Orientation of HMgBr in 8 kV/cm and 150 GW/cm²

Treat HMgBr as a rigid linear rotor with B = 4.452 GHz. A static field of 8 kV/cm acts on its dipole of 1.56 D, and a nonresonant laser of 150 GW/cm², polarized along that field, acts on its polarizability anisotropy of 2.8 Å³ (B3LYP/def2-TZVPPD). The coupling is 0.5034 GHz per D·kV/cm and 0.3163 GHz per Å³·GW/cm². In units of B, rounded, with constants dropped and nuclear spin ignored,

H = J² − 1.41 cos θ − 29.8 cos²θ,

where θ is the angle between axis and field. The angular momentum J has projection M = 0 on the field. Bound the lowest energy E in this sector, and its ⟨cos θ⟩. All claims are about this model, not about experiment.

Bounds, including derived ones and the tabulated min U and max U, are rounded outwards (lower ones down, upper ones up). Slacks come from the printed numbers.

Put c = cos θ and write the state's θ dependence as f(c). Then H takes f to −(1 − c²)f″ + 2cf′ + (−1.41c − 29.8c²)f. Dropping the derivatives gives E ≥ −31.21, from c = 1. The field-free state f = 1 has ⟨c⟩ = 0 and ⟨c²⟩ = 1/3, so E ≤ −9.93.

For f = exp(∫W dc) the local energy is

U = −1.41c − 29.8c² + 2cW − (1 − c²)(W′ + W²),

and Barta's inequalities put E between its least and greatest values on [−1, 1]. The least is concave in W, so finding a good polynomial W is a convex problem.

W = 0.7 gives U = −0.49 − 0.01c − 29.31c², with minima −29.79 at c = −1 and −29.81 at c = 1.

W = 0.88 + 4.11c gives U = −4.8844 − 6.8836c − 33.5877c² + 7.2336c³ + 16.8921c⁴, with minima −21.930 at c = −1 and −21.930 at c = 0.9.

W = 2.774 + 4.307c − 2.113c² gives U ≈ −12.00208 − 15.53124c − 16.01125c² + 33.64462c³ + 2.36256c⁴ − 18.20138c⁵ + 4.46477c⁶, with minima −21.2734 at c = −0.96, −21.2758 at c = 0.81 and −21.2740 at c = 1.

In the table, Ritz's upper bound uses a polynomial f of one degree more than W. Degree 25 gives E ≤ −21.20589851, which is 11.3 below the field-free state's energy. Slack is the distance from min U up to that bound, relative to 11.3. The moments are those of the dual optimum, an uncertified distribution on the lowest points of U.

degree of W | min U | slack | max U | Ritz | ⟨c⟩ | ⟨c²⟩ | time
0 | −29.9 | 77% | 0 | −15.9 | 0.000 | 1.000 | 30 ms
1 | −21.94 | 6.5% | −4 | −19.0 | 0.814 | 0.823 | 40 ms
2 | −21.276 | 0.62% | −9 | −20.41 | 0.886 | 0.818 | 70 ms
3 | −21.226 | 0.18% | −12.2 | −20.99 | 0.770 | 0.818 | 80 ms
5 | −21.2089 | 0.027% | −14.2 | −21.2000 | 0.896 | 0.818 | 200 ms
7 | −21.20612 | 0.0020% | −17.5 | −21.205840 | 0.899 | 0.818 | 300 ms
10 | −21.205936 | 0.00033% | −19.2 | −21.20589850 | 0.899 | 0.818 | 700 ms

The state of degree 25 has ⟨c⟩ = 0.899 and ⟨c²⟩ = 0.818. Altogether −21.205936 ≤ E ≤ −21.20589851, or about −94.41 GHz for HMgBr. Barta's lower bound is closer than Ritz's upper one at degree 1, 2, 3 and 5. The constant W = 1.41/2 would make U flat, and the bound exact, if the cos²θ coupling were W² ≈ 0.497 in place of 29.8.

E is concave in the coupling x = 1.41 of cos θ, with slope −⟨cos θ⟩. Lower bounds on either side (each from its own W), with the Ritz bound at x (rounded up), therefore enclose the slope. W of degree 0 gives E ≥ −47 at x = −28.59 and E ≥ −49 at 31.41, so (−47 + 21)/30 ≤ ⟨cos θ⟩ ≤ (−21 + 49)/30, or −0.9 ≤ ⟨cos θ⟩ ≤ 1.0 (one side is trivial). W of degree 1 gives E ≥ −22.1 at x = −1.59 and E ≥ −24.4 at 4.41, so (−22.1 + 21.2)/3 ≤ ⟨cos θ⟩ ≤ (−21.2 + 24.4)/3, or −0.3 ≤ ⟨cos θ⟩ ≤ 1.1 (one side is trivial). W of degree 10 gives E ≥ −20.93637 at x = 1.11 and E ≥ −21.47562 at 1.71, so (−20.93637 + 21.20589)/0.3 ≤ ⟨cos θ⟩ ≤ (−21.20589 + 21.47562)/0.3, or 0.89840 ≤ ⟨cos θ⟩ ≤ 0.89910. The mean dipole of HMgBr along the field is between 1.4015 and 1.4026 D.

Gaps and ratios use the printed bounds unless stated. Intermediate decimals and uncertified values are each rounded from full precision. The final lower bound is the table's at degree 10.